The quadrupole polarizability of a well with a hard wall, in two dimensions

One particle moves in the 2D continuum with H = −½∇² + V and V = −2/(1 − r²) for r < 1, with a hard wall at r = 1. The positive function ψ = 1 − r² solves Hψ = Eψ with E = 0, and so is the ground state. For W = r² cos 2φ, bound α = 2⟨Wψ|(H − E)⁻¹|Wψ⟩/⟨ψ|ψ⟩ from both sides, using only averages in ψ. Bounds are rounded outwards. Widths are taken from the printed bounds; other table entries, intermediate steps and diagnostics use unrounded values.

As an exception, percentages come from the printed numbers.

The density ψ² has ⟨r²⟩ = 1/4, ⟨r⁴⟩ = 1/10 and ⟨r⁶⟩ = 1/20. With u = rψ′/ψ, ⟨u²r²⟩ = 3, ⟨u²r⁴⟩ = 12/5 and ⟨u²r⁶⟩ = 2, and by parts ⟨2urᵏ⟩ = −(k + 2)⟨rᵏ⟩. The angular factor Y = cos 2φ has mean square 1/2, and −r²∇²Y = 4Y.

For a trial response Fψ, the energy above E is ½⟨|∇F|²⟩, so Hylleraas's principle reads α ≥ ⟨4FW − |∇F|²⟩. With F = f(r)Y this is (1/2)⟨4fr² − f′² − 4f²/r²⟩. The best multiple of r² gives Kirkwood's α ≥ (1/2)×(1/5)²/2 = 1/100 = 0.01. Adding r⁴ gives the matrix [2, 6/5; 6/5, 1] and source v = (1/5, 1/10), so f = r²/7 − r⁴/14 and α ≥ (1/2)×(3/140) = 3/280 ≈ 0.010714.

From above, take any flow J that carries the induced charge, −∇·(ψ²J) = 2ψ²W. Then ⟨4FW − |∇F|²⟩ = ⟨|J|² − |J − ∇F|²⟩, so α ≤ ⟨|J|²⟩ (Thomson's principle), with no need for a gap. For J = aY r̂ + br∇Y, any a(r) fixes 4b = 2r³ + ra′ + (1 + 2u)a, and α ≤ (1/2)⟨a² + 4b²⟩. A purely angular flow gives α ≤ (1/2)⟨r⁶⟩ = 1/40 = 0.025. For a = cr, the bound is (1/8)[1/5 − 2×(4/5)c + Bc²], with B = 4×3 − 8×(1/4) = 10. At c = 2/25 it is α ≤ 17/1000 = 0.017. Two terms have B = [10, 36/5; 36/5, 29/5] and the source 4v, so a = 2r/7 − 2r³/7 and α ≤ 3/280 ≈ 0.010715.

With n terms on each side (powers 2, 4, 6, 8, … in f, and one lower in a):
n | ms | α ≥ | α ≤ | width/α
1 | 0.9 | 0.0100 | 0.0170 | 65%
2 | 1 | 3/280 | 3/280 | 0

The bounds meet, so J = ∇F and α is exact. Kirkwood's value, 1/100, is 6.7% too low. Read backwards with the last row, Unsöld's α ≤ 2⟨W²⟩/Δ limits the gap Δ from E to this channel's spectrum to at most 9.334.